Pairing of 51 active electrons in levels of a periodic 6×6 tight-binding lattice: quasi-spin bounds

Above one frozen level, the model keeps six levels at ε = 0, 1, 2, 3, 4, 5 (in model units), with room for 4, 4, 4, 10, 4, 4 time-reversed pairs. Of the 51 electrons, one in level 4 stays unpaired (seniority 1), and its fixed energy 3 is left out. With p_j pairs in level j, and S₊ = Σ S_j₊ creating a pair in any state,
H = 2 p₂ + 4 p₃ + 6 p₄ + 8 p₅ + 10 p₆ − G S₊S₋, G = 0.08.
Bound the lowest energy E in this sector.

Bounds are rounded outwards (lower ones down, upper ones up), and the terms that go into them to the safe side. Gaps come from the printed numbers, unless stated otherwise.

Blocking leaves Ω = 4, 4, 4, 9, 4, 4 places for 25 pairs. The levels are quasi-spins 2, 2, 2, 9/2, 2, 2, with S_j₊S_j₋ = p_j(Ω_j − p_j + 1). The Fermi sea p = (4, 4, 4, 9, 4, 0) gives E ≤ 110 − 0.08·(4·1 + 4·1 + 4·1 + 9·1 + 4·1) = 108. The total quasi-spin is ≤ 29/2, so its Casimir gives S₊S₋ ≤ 25·5 = 125 and E ≥ 110 − 0.08·125 = 100. The state φ that attains 125 fills each level to 25/29, and has energy (25/29)·150 − 10 ≤ 119.311.

Schur complement. The state φ draws 25 of 29 places without replacement, so its energy variance is (25·4/28)·[1060/29 − (150/29)²] ≤ 34.9924. Orthogonal to φ the quasi-spin is ≤ 27/2, so S₊S₋ ≤ 24·4 and H ≥ 110 − 0.08·96 = 102.32. With φ's energy rounded down, the lower root of (119.3103 − E)(102.32 − E) = 34.9924 gives E ≥ 100.463.

Barta. No off-diagonal element of H is positive, so E is at least the least local energy Hψ/ψ of any ψ > 0. With the amplitude Π x_j^p_j on each placement of the 25 pairs, Hψ/ψ = Σ 2ε_j p_j − G[25 + (Σ p_j/x_j)(Σ (Ω_j − p_j) x_j)]. For x = 1, 0.81, 0.62, 0.43, 0.24, 0.051, the five lowest of the 126 fillings p and the highest are
(4, 4, 4, 9, 4, 0): 110 − 0.08·(25 + 52.9868·0.204) ≥ 107.135
(4, 4, 4, 9, 0, 4): 118 − 0.08·(25 + 114.7515·0.96) ≥ 107.187
(4, 4, 4, 5, 4, 4): 126 − 0.08·(25 + 122.1159·1.72) ≥ 107.196
(4, 4, 0, 9, 4, 4): 134 − 0.08·(25 + 124.9666·2.48) ≥ 107.206
(4, 0, 4, 9, 4, 4): 142 − 0.08·(25 + 126.4799·3.24) ≥ 107.216
(2, 4, 4, 9, 4, 2): 130 − 0.08·(25 + 90.2025·2.102) ≥ 112.831
So E ≥ 107.135.

Pair vibrations (RPA). Close the lowest five levels, with 25 pairs and energy 110. Let b = S_j₋/√Ω_j above and S_j₊/√Ω_j below. Then b†b is at most the number of excitations and [b, b†] ≤ 1, so Bogoliubov's sum of squares for true bosons, if stable, still bounds H from below. Give the bosons the coupling 0.078, and bound the other 0.002 of G by the Casimir. The modes solve
4/z + 4/(z − 2) + 4/(z − 4) + 9/(z − 6) + 4/(z − 8) + 4/(10 − z) = 1/0.078.
At z = 8.9965 the left side is at most 0.444618 + 0.571715 + 0.800561 + 3.003505 + 4.014050 + 3.986049 < 1/0.078, so this chemical potential is stable, and the roots below that are ≤ 0.2248, 2.2514, 4.2558, 6.7553 and 8.9965. Their shifts from the closed levels give the zero-point energy, so E ≥ 110 − (0.2248 − 0) − (2.2514 − 2) − (4.2558 − 4) − (6.7553 − 6) − (8.9965 − 8) − 0.002·125 ≥ 107.266.

Cauchy–Schwarz. Here the hole ordering S₊S₋ = S₋S₊ + 21 does better. With weights w = 0.0331, 0.04174, 0.05647, 0.19635, 0.19197, 0.48037 of sum 1, S₋S₊ ≤ Σ S_j₋S_j₊/w_j, so H ≥ Σ f_j(p_j) − 1.68 with convex f_j:
f₁ = −(0.08/0.0331)(p + 1)(4 − p), increments −4.834, 0, 4.834, 9.668
f₂ = 2 p − (0.08/0.04174)(p + 1)(4 − p), increments −1.833, 2.000, 5.833, 9.667
f₃ = 4 p − (0.08/0.05647)(p + 1)(4 − p), increments 1.167, 4.000, 6.833, 9.667
f₄ = 6 p − (0.08/0.19635)(p + 1)(9 − p), increments 3.148, 3.963, 4.778, 5.593, …, 9.667
f₅ = 8 p − (0.08/0.19197)(p + 1)(4 − p), increments 7.167, 8.000, 8.833, 9.667
f₆ = 10 p − (0.08/0.48037)(p + 1)(4 − p), increments 9.667, 10.000, 10.333, 10.666
The 25 smallest increments end at 9.667 (next: 9.668) and give p = (3, 4, 4, 9, 4, 1), so E ≥ −9.6677 + 8 + 16 + 54 + 32 + 9.0007 − 1.68 ≥ 107.6530.

The projected BCS state (S₁₊ + 0.8 S₂₊ + 0.59 S₃₊ + 0.39 S₄₊ + 0.19 S₅₊ + 0.017 S₆₊)²⁵|blocked⟩/25! has a squared norm of about 2.24×10⁻¹⁶, the t²⁵ coefficient of (1 + t)⁴ (1 + 0.64 t)⁴ (1 + 0.3481 t)⁴ (1 + 0.1521 t)⁹ (1 + 0.0361 t)⁴ (1 + 0.000289 t)⁴. It has ⟨p⟩ ≈ 4.00, 3.99, 3.99, 8.94, 3.89, 0.194 and, from unrounded values, Σ 2ε_j⟨p_j⟩ ≤ 110.62574 and ⟨S₊S₋⟩ ≥ 36.67046, so E ≤ 110.62574 − 0.08·36.67046 ≤ 107.6922. Barta's least and greatest local energies Hψ/ψ for a converged ψ > 0 (126 components, 20 ms) give 107.6796 ≤ E ≤ 107.6797, with ⟨p⟩ ≈ 4.00, 3.99, 3.99, 8.93, 3.88, 0.215. That upper bound is a gain of 0.3203 on the sea, of which this projected state misses 3.9%.

The column G = 0.08 gives the gap from each lower bound above to 107.6797, as a share of that gain. The other two use their own gains, and retuned, unrounded bounds.
method | G = 0.02 | G = 0.08 | G = 0.32 | time
Casimir | 18600% | 2398% | 97% | <1 ms
Schur | 29182% | 2253% | 56% | <1 ms
Barta | 282% | 170% | 2.7% | 60 ms
bosons | 1.7% | 129% | 26% | 0.2 s
Cauchy–Schwarz | 0.050% | 8.3% | 23% | 80 ms